The monomer–dimer gas on a three-dimensional net with coordination 5, 6 and 7

The infinite net has sites A, B and C in each cell (r₁,r₂,r₃). The bonds are A–A(0,1,0), A–B, A–C, A–C(0,−1,0), B–B(0,0,1), B–B(0,1,−1), B–C(−1,0,0), C–C(0,1,0), C–C(0,0,1) and their translates, where a bare letter means cell 0. Dimers cover bonds, no two sharing a site, with activity z = 1. Bound the pressure p = lim (ln Z)/N per site.

Bounds are rounded outwards (lower ones down, upper ones up). Gaps and percentages come from the printed numbers.

By Heilmann–Lieb the matching polynomial's roots are real, with squares x ≤ 4(7 − 1) = 24. So p is the mean of g(x) = ½ ln(1 + x), whose derivatives alternate in sign. By Godsil, ⟨xᵏ⟩ counts closed walks of length 2k on the tree of self-avoiding paths.

From A, the paths of 1, 2, … steps number 5, 25, 128, 648, 3176, and the closed walks of 2, 4, … steps 5, 5² + 2×4 + 5 + 2×6 = 50, 5³ + 2×5×25 + 2×4² + 5² + 2×6² + 128 = 632, then 9026 and 138838.
From B, the paths of 1, 2, … steps number 6, 30, 152, 754, 3698, and the closed walks of 2, 4, … steps 6, 6² + 4 + 4×5 + 6 = 66, 6³ + 2×6×30 + 4² + 4×5² + 6² + 152 = 880, then 12950 and 202504.
From C, the paths of 1, 2, … steps number 7, 37, 180, 862, 4160, and the closed walks of 2, 4, … steps 7, 7² + 2×4 + 5 + 4×6 = 86, 7³ + 2×7×37 + 2×4² + 5² + 4×6² + 180 = 1242, then 19410 and 318046.
With two rings of 3 bonds per cell, the mean first departs from that on the tree of all non-reversing paths at k = 3: 922 − 6×2/3 = 918.

For k = 0, 1, …, the moments mₖ = ⟨xᵏ⟩ begin 1, 6, 202/3, 918, 41386/3, 219796, 10922494/3, 61999244. The means of (24 − x)xᵏ begin 18, 230/3, 698, 24710/3, 111292, 4902818/3.

A Gauss, Radau or Lobatto rule replaces the spectrum by a few weighted nodes with the same moments up to order K, fixing none, one or both ends of x's range as nodes. The others are the roots of a polynomial that is orthogonal under the weight which vanishes at those ends. The rule integrates a Hermite interpolant of g, whose remainder has one sign, so rules with a node at 0 give lower bounds and the others upper bounds.
K = 1: Lobatto gives (3/4) g(0) + (1/4) g(24), so p ≥ 0.402.
   Gauss gives g(6), so p ≤ 0.973.
K = 2: Radau gives (47/101) g(0) + (54/101) g(101/9), so p ≥ 0.669.
   Radau gives (486/533) g(115/27) + (47/533) g(24) ≈ 0.757 + 0.142, so p ≤ 0.899.
K = 3: Lobatto gives 0.3991 g(0) + 0.565325 g(1047/115) + 0.0355452 g(24) ≈ 0 + 0.653789 + 0.057208, so p ≥ 0.710.
   Gauss, from the roots of 141x² − 2313x + 4384, gives 0.6830 g(2.187) + 0.31695 g(14.217) ≈ 0.3958 + 0.4314, so p ≤ 0.828.
K = 4: Radau, from the roots of 274x² − 5895x + 24233, gives 0.3018 g(0) + 0.4938 g(5.534) + 0.2044 g(15.98) ≈ 0 + 0.463 + 0.289, so p ≥ 0.752.
   Radau, from the roots of 3761x² − 53295x + 81154, gives 0.61774 g(1.7352) + 0.367154 g(12.4352) + 0.015102 g(24) ≈ 0.31079 + 0.47691 + 0.02431, so p ≤ 0.813.
K = 5: Lobatto, from the roots of 324616x² − 6262185x + 22138061, gives 0.2728 g(0) + 0.471394 g(4.662) + 0.249265 g(14.63) + 0.00649678 g(24) ≈ 0 + 0.4086 + 0.3426 + 0.0105, so p ≥ 0.761.
   Gauss, from the roots of 175496x³ − 4660713x² + 30038701x − 27516192, gives 0.4960 g(1.094) + 0.3626 g(8.397) + 0.1414 g(17.07) ≈ 0.1833 + 0.4062 + 0.2046, so p ≤ 0.795.

Gaps are relative to the last row's midpoint, p ≈ 0.780, and K = 9 is skipped.
K | p ≥ | p ≤ | gap/p
6 | 0.772 | 0.790 | 2.3%
7 | 0.774 | 0.785 | 1.4%
8 | 0.7776 | 0.7834 | 0.74%
10 | 0.7793 | 0.7813 | 0.26%
11 | 0.7795 | 0.7808 | 0.17%
These rules and 11 exact moments took 5 s. The Mayer series begins 3 − 101/6 + 153 − 20693/12 ≈ −1585, with growing terms. Over a range of z, K = 8 gives:
z | p ≥ | p ≤
1/4 | 0.38149 | 0.38161
1/2 | 0.5615 | 0.5627
1 | 0.7776 | 0.7834
2 | 1.021 | 1.041
4 | 1.283 | 1.328
10 | 1.645 | 1.743

The covered share of the sites is ρ = ⟨zx/(1 + zx)⟩. Its derivatives in x alternate too, and the rules without the top node are Padé approximants. These are the first few.
ρ ≤ 6z/(1 + 6z) ≤ 0.8572
ρ ≥ 54z/(9 + 101z) ≥ 0.4909
ρ ≤ (846z + 4384z²)/(141 + 2313z + 4384z²) ≤ 0.7649
ρ ≥ (4932z + 50762z²)/(822 + 17685z + 72699z²) ≥ 0.6106
ρ ≤ (3158928z + 48442642z² + 82548576z³)/(526488 + 13982139z + 90116103z² + 82548576z³) ≤ 0.7168
K = 11 gives 0.6752 ≤ ρ ≤ 0.6815. The Bethe approximation, which ignores rings, gives p ≈ 0.7814, and that lies 0.077% of p above the upper bound.